Four quantum particles joined as a tree with three leaves: bounds from springs

Four distinguishable particles of mass 1, except that number 4 has mass 2, move in the three-dimensional continuum at zero total momentum. They are bonded along 14, 24, 34, and H = Σpᵢ²/2mᵢ + Σ_bonds v(r), with ħ = 1. Bound the ground-state energy E for v = ln r and v = r⁴.

Bounds are rounded outwards (lower ones down, upper ones up), and the constants in their formulas in the safe direction; error margins can move even an exact value by one in its last digit. Percentages come from the printed numbers.

If the kinetic energy is at least Σap², with each p conjugate to its bond, then E is at least the sum of the lowest levels e(a) of ap² + v. The naive split divides each particle's 1/2m equally among its bonds. Any springs kr²/2 on the bonds give a split that wastes nothing: if their ground state has ⟨r²⟩ = (3/2)D on a bond, then a = kD²/2 and p = Σₗ⟨rₗ·r⟩pₗ/⟨r²⟩ (optimized Hall–Post). In the tables D, a and e are rounded down in turn, and sums count each bond of a row. For k = 1 the normal modes' z = ω² solve (z − 1)²(2z − 5) = 0, and are 1, 1, 2.50, so Σω = ΣD ≈ 3.581.
bonds | naive a | D | a
14, 24, 34 | 1/2 + 1/12 = 7/12 | 1.1937129 | 0.7124752

For v = ln r, scaling gives e(a) ≥ 1.04433 + (ln a)/2. The best springs obey k ∝ 1/D, solved by iteration (0.03 s) and rounded.
bond | naive e | e at k = 1 | tuned k | D | a | e
14 (×3) | 0.7748 | 0.874824 | 1 | 1.193712 | 0.712474 | 0.874824
Summing over bonds gives E ≥ 2.3244 (naive), 2.624472 (k = 1) and 2.624472 (tuned k). Parabolas α + 0.312 kr²/2 that touch v lie above it, so envelope theory gives Σα + (3/2)Σω ≤ 0.2472 + 5.3718 × √0.312, and E ≤ 3.2478. A Gaussian with variances sD has ⟨H⟩ ≤ 1.3430/s + 1.5 ln s + 1.3601, so E ≤ 2.6943 at s = 0.895. Write it as exp(−ρ²/4s). Any function of this hyperradius ρ sees at most −0.59689∇² + 3 ln ρ − 1.7629 in 9 dimensions, the operator that reproduces those terms, so E ≤ 2.6676. On a tree, a product of two-body ground states has no cross terms, so E ≤ 3 e(3/4) ≤ 2.7015, as e(1) ≤ 1.04434. A sum of 50 Gaussians reaches 2.6278 (4.9 s).
Thus 2.624472 ≤ E ≤ 2.6278. Relative to ⟨T⟩ = 1.5, the three splits fall short by 20%, 0.22% and 0.22%, and the envelope misses by 41%. As all bonds are alike, tuning the springs gains nothing.

For v = r⁴, scaling gives e(a) ≥ 3.79967 a^(2/3). The best springs obey k ∝ D, solved by iteration (0.03 s) and rounded.
bond | naive e | e at k = 1 | tuned k | D | a | e
14 (×3) | 2.6527 | 3.031044 | 1 | 1.1937129 | 0.7124752 | 3.031044
Summing over bonds gives E ≥ 7.9581 (naive), 9.093132 (k = 1) and 9.093132 (tuned k). Parabolas α + 3.72 kr²/2 that touch v lie below it, so envelope theory gives Σα + (3/2)Σω ≥ −2.5948 + 5.3717 × √3.72, and E ≥ 7.7657. A Gaussian with variances sD has ⟨H⟩ ≤ 1.3430/s + 64.123 s², so E ≤ 9.2079 at s = 0.219. Functions of its hyperradius see at most −0.59689∇² + 0.64771 ρ⁴ in 9 dimensions, so E ≤ 9.1536. On a tree, a product of two-body ground states has no cross terms, so E ≤ 3 e(3/4) ≤ 9.4098, as e(1) ≤ 3.79968. A sum of 50 Gaussians reaches 9.0971 (1.1 s).
Thus 9.093132 ≤ E ≤ 9.0971. Relative to the best upper bound, the three splits fall short by 13%, 0.044% and 0.044%, and the envelope misses by 15%. As all bonds are alike, tuning the springs gains nothing.